Raising a lower bound with dressed operators: 6 electrons in 6 orbitals of [H₂N···H···SiH₃]⁻ with H1 1.41 Å from N and 1.58 Å from Si

The reacting complex [H₂N···H···SiH₃]⁻, with H1 1.41 Å from N and 1.58 Å from Si, in a straight line. Bond lengths in Å: Si–H7, Si–H8 1.46. We keep 6 electrons in 6 delocalized RHF/cc-pVDZ orbitals, named by their main parts, and freeze the other 22. Filled in the mean field: 1 = σ(Si–H7) + σ(Si–H8) + σ(H1–Si), 2 = σ(Si–H7) − σ(Si–H8), 3 = σ(Si–H7) + σ(Si–H8) − σ(H1–Si). Empty: 4 = σ*(Si–H7) − σ*(Si–H8), 5 = σ*(Si–H7) + σ*(Si–H8), 6 = σ*(N–H1–Si).

Let a_p and b_p remove an up and a down electron from orbital p, and E_pq = a_p†a_q + b_p†b_q. Then H = Σ h_pq E_pq + ½ Σ (pq|rs) (E_pq E_rs − δ_qr E_ps) is defined by these rounded integrals, with h_pq = h_qp and (pq|rs) = (qp|rs) = (rs|pq). Any others are set to zero. That can drop small repulsion integrals, apart from their mean field, which we add to h. With that and the rounding, this H is only a model of the active space. Energies are in millihartree.
h11 = −2144, h22 = −1936, h33 = −1789, h44 = −1372, h55 = −1443, h66 = −1017, h13 = −1, h15 = −106, h16 = −101, h24 = −8, h35 = 18, h36 = 82, h56 = −76
(11|11) = 415, (11|22) = 400, (11|33) = 339, (11|44) = 363, (11|55) = 399, (11|66) = 294, (22|22) = 417, (22|33) = 300, (22|44) = 365, (22|55) = 394, (22|66) = 248, (33|33) = 413, (33|44) = 327, (33|55) = 311, (33|66) = 407, (44|44) = 376, (44|55) = 355, (44|66) = 282, (55|55) = 419, (55|66) = 259, (66|66) = 539
(12|12) = 139, (13|13) = 67, (14|14) = 40, (15|15) = 60, (16|16) = 23, (23|23) = 30, (24|24) = 63, (25|25) = 68, (26|26) = 7, (34|34) = 34, (35|35) = 26, (36|36) = 83, (45|45) = 60, (46|46) = 16, (56|56) = 14
(11|13) = 21, (11|15) = 19, (11|16) = 24, (11|24) = −17, (11|35) = −11, (11|36) = −29, (11|56) = 24, (22|13) = 47, (22|15) = −18, (22|16) = 14, (22|24) = −40, (22|35) = −21, (22|36) = −39, (22|56) = 25, (33|13) = −62, (33|15) = 24, (33|16) = 6, (33|24) = 24, (33|36) = 36, (33|56) = −5, (44|13) = 2, (44|15) = −7, (44|16) = 21, (44|24) = 2, (44|35) = −7, (44|36) = −31, (44|56) = 13, (55|13) = 45, (55|15) = 14, (55|16) = 14, (55|24) = −36, (55|35) = −5, (55|36) = −39, (55|56) = 22, (66|13) = −84, (66|15) = 28, (66|16) = −19, (66|24) = 32, (66|35) = −9, (66|36) = 117, (66|56) = −21
(12|14) = −22, (12|23) = 52, (12|25) = −74, (12|26) = −4, (12|34) = −52, (12|45) = 78, (12|46) = 35, (13|15) = −13, (13|16) = −7, (13|24) = −39, (13|36) = −33, (13|56) = 8, (14|23) = −24, (14|25) = 35, (14|26) = 13, (14|34) = 2, (14|45) = −30, (14|46) = 4, (15|16) = 13, (15|24) = 37, (15|35) = 24, (15|56) = −3, (16|24) = 15, (16|35) = 2, (16|36) = −28, (16|56) = 10, (23|25) = −34, (23|26) = −9, (23|34) = −12, (23|45) = 36, (23|46) = 7, (24|35) = 23, (24|36) = 4, (24|56) = −12, (25|26) = 10, (25|34) = 32, (25|45) = −55, (25|46) = −17, (26|45) = −9, (26|46) = 4, (34|45) = −28, (34|46) = −20, (35|36) = −8, (35|56) = −10, (36|56) = −16, (45|46) = 17

E₀ is the lowest energy of this finite-basis H for 6 electrons with total spin 0. ⟨H⟩ is linear in the moments γ_pq = ⟨E_pq⟩ and Γ(pq|rs) = ⟨E_pq E_rs⟩ − δ_qr γ_ps, the spin-free one- and two-electron reduced density matrices (RDMs). As H is real, we can take the state to be real, with γ_pq = γ_qp and Γ(pq|rs) = Γ(rs|pq) = Γ(qp|sr). Minimizing ⟨H⟩ over all values of the moments that meet a chosen set of necessary conditions is a semidefinite program, and gives a lower bound (the variational 2-RDM method, or bootstrap).

Our operators are the excitations E_pq, the triplet excitations M_pq = √6 b_p†a_q, the singlet pairs S_pq = b_q a_p + b_p a_q, the triplet pairs T_pq = √6 a_q a_p, the hole pairs S† and T†, and c_p = √2 a_p and c†. The square roots only clear fractions. Averaging a state over all directions of its spin leaves γ and Γ unchanged, so we always do so, for trial states too. Then γ and Γ determine the averages of our operators' products. Normal ordering gives
⟨S_pq†S_rs⟩ = Γ(pr|qs) + Γ(ps|qr)
⟨T_pq†T_rs⟩ = Γ(pr|qs) − Γ(ps|qr)

The N-representability conditions that we impose are:
- Sum rules, two for the number of electrons and one for the total spin: Σ γ_pp = 6, Σ_r Γ(pq|rr) = 5γ_pq and Σ_r Γ(pr|rq) = −γ_pq.
- Box bounds: 0 ≤ γ_pp ≤ 2, 0 ≤ Γ(pp|qq) ≤ 4, and any other γ is within ±1 and Γ within ±2.
- ⟨A†A⟩ ≥ 0 for each single operator A above.
- The square O†O has ⟨O†O⟩ ≥ 0 for every real combination O of the operators in a chosen basis, so that their moment matrix ⟨A†B⟩ is positive semidefinite. It has a block for each type of operator, and the constant 1 counts as type E. Complete blocks give the P (S, T), Q (S†, T†) and G (E, M) conditions.

This H is small enough to diagonalize, so we do that first. To make a trial state, we take the main kets of the exact lowest state, and optimize and round their amplitudes. This trial state, which we don't normalize, gives an upper bound. In its kets, pq creates the singlet pair a_p†b_q† + a_q†b_p†, and pp creates a_p†b_p†.
ψ = 200|11 22 33⟩ − 12|11 22 66⟩ − 11|11 33 44⟩ − 11|11 33 55⟩ − 8|22 33 55⟩ + 6|12 33 45⟩ − 5|11 22 44⟩ − 5|22 33 44⟩ − 4|11 22 55⟩ + 4|11 23 45⟩ + 4|13 22 55⟩ − 4|13 22 66⟩ + 2|11 22 36⟩ − 2|11 25 34⟩ − 2|11 33 56⟩ + 2|12 33 46⟩ − 2|22 33 56⟩ − 2|22 33 66⟩ + |11 22 56⟩ + |15 22 33⟩ + |33 44 55⟩
Its energy is U ≈ −6836.500, and its correlation energy, counted from its first ket, is 27. The orbitals hold 1.99, 1.98, 1.99, 0.02, 0.02 and 0.01 electrons, each rounded separately. By the gap we mean U minus the lower bound, and by a gain or loss a rise or fall of the lower bound. We also solve with complete blocks beforehand, and use that bound and E₀ to judge our progress and decide when to stop.

We start with these operators in the basis:
Complete blocks: E, M, S†, T†
The bound is then −6841.88.

The solver's cost grows with the size of the moment matrix, so here we add dressed operators: fixed combinations of up to 6 terms, each of which takes only one row. To find candidates, we take the matrix that each block would have if it were complete, as 1 − θ times its value at the minimizer plus θ times its value in ψ. We search it for small submatrices with a negative eigenvalue, and round the lowest eigenvectors of the most promising. There are three ways to use each: imposing only its own square, adding it to the basis as one operator, so that it can mix with the others in its block, and adding each of its terms separately. Each way includes the one before. At each step we try each candidate as one operator, and keep the one that gains most. Afterwards we compare the three ways for the winner and a random sample of the others. Choices are made before rounding, and ties or very near ties are broken arbitrarily. Gains, losses and computed bounds follow from the rounded gaps, so a very small gain or loss shows as zero. Moments, matrix entries, weights and other diagnostics are each rounded from unrounded values, so they can disagree in the last digits, or show as zero when small. Numbers are computed in floating point unless they are called proved. Proved bounds are rounded outwards, and the windows between them come from the printed numbers, as do percentages. By the minimizer we mean the optimal moments, taken near their analytic centre if they aren't unique.

The dual solution is a certificate: it writes ⟨H⟩ as the bound plus nonnegative terms, such as weighted squares. A term's slack is its value in ψ, so the slacks add up to the gap and show where the bound, or ψ, falls short. In a tight certificate, an operator's square can therefore have a large weight only if the operator nearly annihilates ψ. A certificate's split into squares isn't unique, so squares that we quote in different places can come from different splits. If a square averages to −v at the minimizer, forcing it up to zero should raise the bound by about kv²/2, where k is its stiffness. A new operator often gains more than that, since it allows other squares too. One extra solve gives the stiffness of every square: 1/k = gᵀ(∇²Φ)⁻¹g, where g is the gradient of that average with respect to the independent moments, and Φ = −μ Σ log det is the interior-point solver's barrier, summed over the blocks and scalar inequalities, at the central path's point with μ = gap/200.

Step 1. The gap is 5.38. We try 8 candidates, and show 6.
Terms with most slack, taking at most one from each block: the square of E66 + 0.74 E36 + 0.71 E33 − 1.11 + … with weight 125 has 0.7; the square of S11† + 0.93 S33† + 0.69 S22† − 0.68 S13† + … with weight 51 has 0.6.
The minimizer has Γ(33|66) = 0.0005 (0.0037 in ψ) and Γ(36|63) = 0.0005 (−0.0016 in ψ; coefficient 83 in ⟨H⟩, counting every term with this moment). For A = T36, B = T16, C = T24 and D = T35,
⟨A†A⟩ = Γ(33|66) − Γ(36|63) = 0
⟨A†B⟩ = Γ(13|66) − Γ(16|63) = 0.0070, ⟨B†B⟩ = Γ(11|66) − Γ(16|61) = 0.020
⟨A†C⟩ = Γ(23|46) − Γ(26|43) = −0.0010, ⟨B†C⟩ = Γ(12|64) − Γ(14|62) = −0.008, ⟨C†C⟩ = Γ(22|44) − Γ(24|42) = 0.021
⟨A†D⟩ = Γ(33|56) − Γ(35|63) = 0.0089, ⟨B†D⟩ = Γ(13|65) − Γ(15|63) = 0.007, ⟨C†D⟩ = Γ(23|45) − Γ(25|43) = −0.016, ⟨D†D⟩ = Γ(33|55) − Γ(35|53) = 0.046
So O = A − 0.3B − 0.2C − 0.2D has ⟨O†O⟩ = −0.0043, against 0.00074 in ψ.
θ | O | ⟨O†O⟩ | in ψ | k | kv²/2 | gain from its square | as one operator | as separate terms
0 | S44 + S55 + 0.8 S66 + 0.1 S11 + 0.1 S22 + 0.1 S33 | −0.11 | 0.005 | 59 | 0.36 | 0.54 | 0.54 | 0.60
0.7 | S44 + 0.7 S55 + 0.1 S22 + 0.06 S11 + 0.04 S33 | −0.045 | 0.0025 | 240 | 0.24 | 0.32 | 0.32 | 0.34
0 | T36 − 0.3 T16 − 0.2 T24 − 0.2 T35 | −0.0043 | 0.00074 | 8500 | 0.08 | 0.16 | 0.16 | 0.17
0 | T36 − 0.3 T16 | −0.0024 | 0.0026 | 15000 | 0.04 | 0.08 | 0.08 | 0.08
0.7 | T36 − 0.3 T16 − 0.3 T24 − 0.3 T35 − 0.1 T15 | −0.0049 | 0.00050 | 6000 | 0.07 | 0.13 | 0.13 | 0.18
0 | T36 − 0.3 T16 − 0.1 T35 | −0.0033 | 0.0013 | 14000 | 0.08 | 0.13 | 0.13 | 0.14
We keep S44 + S55 + 0.8 S66 + 0.1 S11 + 0.1 S22 + 0.1 S33. To see why S66 and S33 go together, note that S66|11 22 66⟩ = S33|11 22 33⟩. These kets have amplitudes −12 and 200 in ψ, so they cancel in S66 + 0.06 S33. Its square averages to 0.0037 in ψ, against 0.018 for S66 alone.

Step 2. The gap is 4.84. We try 9 candidates, and show 5.
Slack in each block or other part of the certificate, leaving out any that rounds to zero: single operators 0.22, E 2.33, M 1.21, S 0.05, S† 0.84, T† 0.19.
The off-diagonal moments that lower the minimizer's energy most, relative to ψ, are Γ(25|34) = −0.12 (−0.08 in ψ; coefficient 64 in ⟨H⟩), Γ(36|36) = −0.144 (−0.117 in ψ; coefficient 83 in ⟨H⟩) and Γ(15|15) = −0.109 (−0.079 in ψ; coefficient 60 in ⟨H⟩).
The minimizer has Γ(33|66) = 0.0006 (0.0037 in ψ) and Γ(36|63) = 0.0006 (−0.0016 in ψ; coefficient 83 in ⟨H⟩). For A = T36, B = T16, C = T24 and D = T35,
⟨A†A⟩ = Γ(33|66) − Γ(36|63) = 0
⟨A†B⟩ = Γ(13|66) − Γ(16|63) = 0.0074, ⟨B†B⟩ = Γ(11|66) − Γ(16|61) = 0.022
⟨A†C⟩ = Γ(23|46) − Γ(26|43) = −0.0001, ⟨B†C⟩ = Γ(12|64) − Γ(14|62) = −0.009, ⟨C†C⟩ = Γ(22|44) − Γ(24|42) = 0.020
⟨A†D⟩ = Γ(33|56) − Γ(35|63) = 0.0068, ⟨B†D⟩ = Γ(13|65) − Γ(15|63) = 0.004, ⟨C†D⟩ = Γ(23|45) − Γ(25|43) = −0.016, ⟨D†D⟩ = Γ(33|55) − Γ(35|53) = 0.046
So O = A − 0.3B − 0.2C − 0.2D has ⟨O†O⟩ = −0.0044, against 0.00074 in ψ.
θ | O | ⟨O†O⟩ | in ψ | k | kv²/2 | gain from its square | as one operator | as separate terms
0 | S66 − 0.5 S55 − 0.4 S56 + 0.07 S33 − 0.05 S13 − 0.04 S22 | −0.015 | 0.0029 | 460 | 0.05 | 0.05 | 0.06 | 0.24
0.7 | S66 − 0.4 S55 − 0.05 S13 + 0.05 S33 − 0.03 S22 | −0.010 | 0.0007 | 870 | 0.04 | 0.05 | 0.05 | 0.16
0 | T36 − 0.3 T16 − 0.2 T24 − 0.2 T35 | −0.0044 | 0.00074 | 12000 | 0.12 | 0.18 | 0.18 | 0.20
0.7 | T36 − 0.3 T16 − 0.3 T24 − 0.3 T35 − 0.1 T15 | −0.0045 | 0.00050 | 8400 | 0.09 | 0.14 | 0.14 | 0.20
0 | T36 − 0.3 T16 − 0.1 T35 | −0.0031 | 0.0013 | 19000 | 0.09 | 0.15 | 0.15 | 0.16
We keep T36 − 0.3 T16 − 0.2 T24 − 0.2 T35. Since T35 takes an electron from the nearly empty orbital 5, it nearly annihilates ψ, and its square averages to only 0.047 there.

Step 3. The gap is 4.66. We try 10 candidates, and show 5.
The minimizer has Γ(36|36) = −0.145 (−0.117 in ψ; coefficient 83 in ⟨H⟩), Γ(33|33) = 1.98 and Γ(66|66) = 0.0092. For O = S66 + 0.07 S33,
⟨O†O⟩ = 2Γ(66|66) + 0.0098Γ(33|33) + 0.28Γ(36|36) = 0.0184 + 0.0194 − 0.0406 = −0.0028, against 0.0042 in ψ.
θ | O | ⟨O†O⟩ | in ψ | k | kv²/2 | gain from its square | as one operator | as separate terms
0 | S66 − 0.5 S55 + 0.06 S33 − 0.05 S13 − 0.04 S22 | −0.014 | 0.0019 | 590 | 0.06 | 0.06 | 0.07 | 0.15
0 | S66 − 0.5 S55 − 0.4 S56 + 0.07 S33 − 0.05 S13 − 0.05 S22 | −0.018 | 0.0040 | 460 | 0.07 | 0.07 | 0.08 | 0.21
0.7 | S66 − 0.4 S55 − 0.3 S56 + 0.06 S33 − 0.05 S13 − 0.03 S22 | −0.015 | 0.0010 | 770 | 0.09 | 0.08 | 0.10 | 0.21
0 | S66 − 0.5 S56 + 0.08 S33 | −0.0059 | 0.0048 | 3600 | 0.06 | 0.08 | 0.09 | 0.09
0 | S66 + 0.07 S33 | −0.0028 | 0.0042 | 5500 | 0.02 | 0.03 | 0.04 | 0.04
We keep S66 − 0.4 S55 − 0.3 S56 + 0.06 S33 − 0.05 S13 − 0.03 S22. Note that S55|11 33 55⟩ = S22|11 22 33⟩. These kets have amplitudes −11 and 200 in ψ, so they cancel in S55 + 0.055 S22. Its square averages to 0.011 in ψ, against 0.023 for S55 alone.

Step 4. The gap is 4.56. We try 9 candidates, and show 5.
The minimizer has Γ(45|54) = −0.003 (0.006 in ψ; coefficient 60 in ⟨H⟩) and Γ(25|34) = −0.12 (−0.08 in ψ; coefficient 64 in ⟨H⟩). For A = S45, B = S46, C = S23 and D = S12,
⟨A†A⟩ = Γ(44|55) + Γ(45|54) = 0.0122
⟨A†B⟩ = Γ(44|56) + Γ(45|64) = −0.0005, ⟨B†B⟩ = Γ(44|66) + Γ(46|64) = 0.008
⟨A†C⟩ = Γ(24|35) + Γ(25|34) = −0.147, ⟨B†C⟩ = Γ(24|36) + Γ(26|34) = 0.000, ⟨C†C⟩ = Γ(22|33) + Γ(23|32) = 1.97
⟨A†D⟩ = Γ(14|25) + Γ(15|24) = −0.092, ⟨B†D⟩ = Γ(14|26) + Γ(16|24) = −0.089, ⟨C†D⟩ = Γ(12|23) + Γ(13|22) = 0.00, ⟨D†D⟩ = Γ(11|22) + Γ(12|21) = 1.97
So O = A + 0.5B + 0.1C + 0.07D has ⟨O†O⟩ = −0.0055, against 0.0052 in ψ.
θ | O | ⟨O†O⟩ | in ψ | k | kv²/2 | gain from its square | as one operator | as separate terms
0 | S66 + 0.5 S15 + 0.5 S24 + 0.4 S55 + 0.1 S33 + 0.03 S11 | −0.014 | 0.010 | 650 | 0.06 | 0.08 | 0.13 | 0.18
0.7 | S66 + 0.5 S24 + 0.3 S15 + 0.06 S33 − 0.04 S13 | −0.0080 | 0.0013 | 1300 | 0.04 | 0.06 | 0.12 | 0.17
0 | S45 + 0.5 S46 + 0.1 S23 + 0.07 S12 | −0.0055 | 0.0052 | 3000 | 0.05 | 0.05 | 0.05 | 0.17
0 | S45 + 0.07 S23 + 0.05 S12 | −0.0030 | 0.0011 | 12000 | 0.05 | 0.09 | 0.09 | 0.09
0 | S66 + 0.6 S15 + 0.6 S24 + 0.2 S55 + 0.1 S33 | −0.011 | 0.012 | 570 | 0.03 | 0.04 | 0.11 | 0.17
We keep S66 + 0.5 S15 + 0.5 S24 + 0.4 S55 + 0.1 S33 + 0.03 S11. Since S55 takes an electron from the nearly empty orbital 5, it nearly annihilates ψ, and its square averages to only 0.023 there.

Step 5. The gap is 4.43. We try 8 candidates, and show 4.
The minimizer has Γ(45|54) = −0.003 (0.006 in ψ; coefficient 60 in ⟨H⟩) and Γ(25|34) = −0.12 (−0.08 in ψ; coefficient 64 in ⟨H⟩). For A = S45, B = S23 and C = S12,
⟨A†A⟩ = Γ(44|55) + Γ(45|54) = 0.0124
⟨A†B⟩ = Γ(24|35) + Γ(25|34) = −0.148, ⟨B†B⟩ = Γ(22|33) + Γ(23|32) = 1.97
⟨A†C⟩ = Γ(14|25) + Γ(15|24) = −0.092, ⟨B†C⟩ = Γ(12|23) + Γ(13|22) = 0.00, ⟨C†C⟩ = Γ(11|22) + Γ(12|21) = 1.97
So O = A + 0.07B + 0.05C has ⟨O†O⟩ = −0.0029, against 0.0011 in ψ.
θ | O | ⟨O†O⟩ | in ψ | k | kv²/2 | gain from its square | as one operator | as separate terms
0 | S45 + 0.07 S23 + 0.05 S12 | −0.0029 | 0.0011 | 12000 | 0.05 | 0.10 | 0.10 | 0.10
0 | S45 + 0.5 S46 − 0.2 S25 + 0.1 S23 + 0.07 S12 | −0.0067 | 0.0056 | 2700 | 0.06 | 0.08 | 0.08 | 0.23
0 | S36 − 0.6 S44 + 0.6 S66 − 0.5 S35 − 0.04 S22 | −0.0041 | 0.0040 | 1400 | 0.01 | 0.01 | 0.04 | 0.10
0 | T36 − 0.3 T16 − 0.3 T24 − 0.3 T35 − 0.14 T15 | −0.00021 | 0.00055 | 29000 | <0.01 | 0.00 | 0.00 | 0.01
We keep S45 + 0.07 S23 + 0.05 S12. Note that S45|12 33 45⟩ = −2 S12|11 22 33⟩. These kets have amplitudes 6 and 200 in ψ, so they cancel in S45 + 0.06 S12. Its square averages to 0.0049 in ψ, against 0.012 for S45 alone.

With 5 dressed operators, the bound is −6840.83 and the gap is 4.33. We stop here, because the gap meets our target of 4.42. We did try 8 more candidates, which would have gained up to 0.12, but we leave them out. The operators' squares alone would leave a gap of 4.43, and their separate terms (17 operators) would leave 4.15.
For comparison, a greedy search with up to 5 plain operators, which also adds many operators at once and prunes them, picks these, with the gap after each: S11, S13, S33 and S66 → 5.07. It takes one more step, to a gap of 5.01 with 5 operators added in all, but we undo it because it gains less per operator than this search's threshold for a last step, about 1.3% of the gap. For the dressed operators the threshold was 0.5%, so the comparison isn't on equal terms.

Completing every block, which gives all of P, Q and G, would leave a gap of 3.69. Adding the T1 and T2 conditions as well, ⟨O†O + OO†⟩ ≥ 0 for every cubic O, would leave 0.573.

The sum-of-squares certificate for the conditions that we chose, rounded to rational numbers and verified in exact arithmetic, proves E₀ ≥ −6840.84. These are some of its main squares:
weight | operator | slack
209 | E36 + 0.47 E66 + 0.34 E33 − 0.55 + … | 0.31
110 | E12 + 0.8 E54 + 0.36 E23 + 0.31 E64 + … | 0.41
50 | M15 + 0.87 M24 + 0.35 M35 + 0.25 M16 + … | 0.26
43 | M36 + 0.43 M33 + 0.41 M55 + 0.39 M44 + … | 0.10
40 | S11† + 0.98 S22† + 0.52 S33† − 0.14 S36† + … | 0.18
38 | M25 + 0.87 M14 + 0.52 M54 + 0.52 M34 + … | 0.21
The sum M44 + M55 is √6 times the spin-lowering operator of orbital 4 and orbital 5 together, whose spins largely cancel: its square averages to 0.0050 in ψ, against 0.020 for M55 alone.

With the trial state, we have proved −6840.84 ≤ E₀ ≤ −6836.49, a window of 4.35, or 16% of ψ's correlation energy. Our earlier diagonalization gave E₀ ≈ −6837.06, so the lower bound is off by 3.78 and the upper by 0.57.